Ground-state energy in the plane of matter with the softened repulsion 1/(r² + 0.25)³

Identical classical particles lie in the plane at mean density 1, with the pair energy v(r) = 1/(r² + 0.25)³. Bound e₀, the infimum of the energy per particle e over all periodic configurations, with any cell and any number of particles in it.

Bounds are rounded outwards (lower ones down, upper ones up). Gaps come from the printed bounds.

The potential is a mixture of Gaussians, v = ∫ exp(−τr²) dμ with dμ = τ² exp(−0.25τ) dτ/Γ(3). Each is positive and has a positive transform, so it contributes at least the larger of 0 and [(π/τ) − 1]/2. So split v at τ = π into the narrow part s and the wide part w, with ŵ(k) = ∫₀^π (π/τ) exp(−π²k²/τ) dμ. Poisson summation gives
e = b + ½ Σ n s(r) + ½ Σ m ŵ(k),
where n is the mean number of partners at distance r, m ≥ 0 is the Bragg intensity at |k| > 0 (1 for each reciprocal vector of a lattice), and transforms use exp(−2πik·x). Both sums are nonnegative, as in Onsager's argument, so e₀ ≥ b = [ŵ(0) − w(0)]/2 ≈ (4.673908 − 2.902152)/2, which rounds down to 0.88587.

Crystals, with both sums taken over all shells and their tails bounded:
crystal | first two r (n) | ½ Σ n s | first two k (m) | ½ Σ m ŵ | e, at most
triangular | 1.075 (6), 1.861 (6) | 0.1988 | 1.075 (6), 1.861 (6) | 0.1003 | 1.1850
square | 1 (4), 1.414 (4) | 0.25992 | 1 (4), 1.414 (4) | 0.12262 | 1.2685
kagome | 0.931 (4), 1.612 (4) | 0.46063 | 0.62 (0.67), 1.075 (0.67) | 0.26673 | 1.6133
honeycomb | 0.877 (3), 1.52 (6) | 0.5386 | 0.76 (1.5), 1.316 (6) | 0.2458 | 1.6703
Carried to more digits, the first has e ≤ 1.1849688320.

The sums can't both be small. For any radial Schwartz function g, Σ n g(r) − Σ m ĝ(k) = ĝ(0) − g(0), so g ≤ s and ĝ ≥ −ŵ give Cohn and Kumar's bound e₀ ≥ b + [ĝ(0) − g(0)]/2. One shell, the same in r and k, satisfies this identity for every cubic in x = πr² times e⁻ˣ if 2x² − 9x + 6 = 0 and n = m = eˣ/(2x − 1). The larger root is x = 3.686, so r = 1.0832 and n = 6.260. A cubic can thus gain at most (6.260/2)(0.06132 + 0.03119), which rounds up to 0.290. With x = πr² and y = πk², the transform takes x, x², x³ times e⁻ˣ to 1 − y, 2 − 4y + y², 6 − 18y + 9y² − y³ times e⁻ʸ. So
g = (0.6311 + 0.3732x + 0.4102x² − 0.1026x³) e⁻ˣ has
ĝ = (1.2091 − 0.1672y − 0.5132y² + 0.1026y³) e⁻ʸ.
Interval arithmetic proves both inequalities for this pair, which gains 0.289: e₀ ≥ 1.174.

Optimized polynomials, verified in the same way. Gaps are relative to the upper bound. The shells (uncertified) are the first with a weight over 0.001 in the relaxed optimum, the cheapest n, m ≥ 0 that obey Poisson's formula to that degree. No configuration need have them.
degree | r (n) | k (m) | lower bound | gap | seconds
3 | 1.083 (6.26) | 1.083 (6.26) | 1.17543 | 0.80% | 0.07
7 | 1.075 (6.03), 1.92 (9.31) | 1.075 (6.03), 1.92 (9.31) | 1.184020 | 0.080% | 0.1
11 | 1.075 (6.01), 1.884 (7.32) | 1.075 (6.01), 1.884 (7.32) | 1.184682 | 0.024% | 0.2
19 | 1.075 (6), 1.861 (6) | 1.075 (6), 1.861 (6) | 1.18496822 | 5.2×10⁻⁵% | 0.2
31 | 1.075 (6), 1.861 (6) | 1.075 (6), 1.861 (6) | 1.1849688306 | 1.2×10⁻⁷% | 0.6
So 1.1849688306 ≤ e₀ ≤ 1.1849688320.

With the g of degree 31, Σ n (s − g) is at most twice the gap of 1.4×10⁻⁹ in any configuration at least as good as the best crystal here. For r ≤ 0.85, s − g ≥ 0.19, so a particle averages at most 1.5×10⁻⁸ partners there, where an ideal gas has 2.3. For r ≤ 0.95, s − g ≥ 0.035, so a particle averages at most 8.0×10⁻⁸ partners there, where an ideal gas has 2.8. For 1.25 ≤ r ≤ 1.55, s − g ≥ 0.0055, so a particle averages at most 5.1×10⁻⁷ partners there, where an ideal gas has 2.6.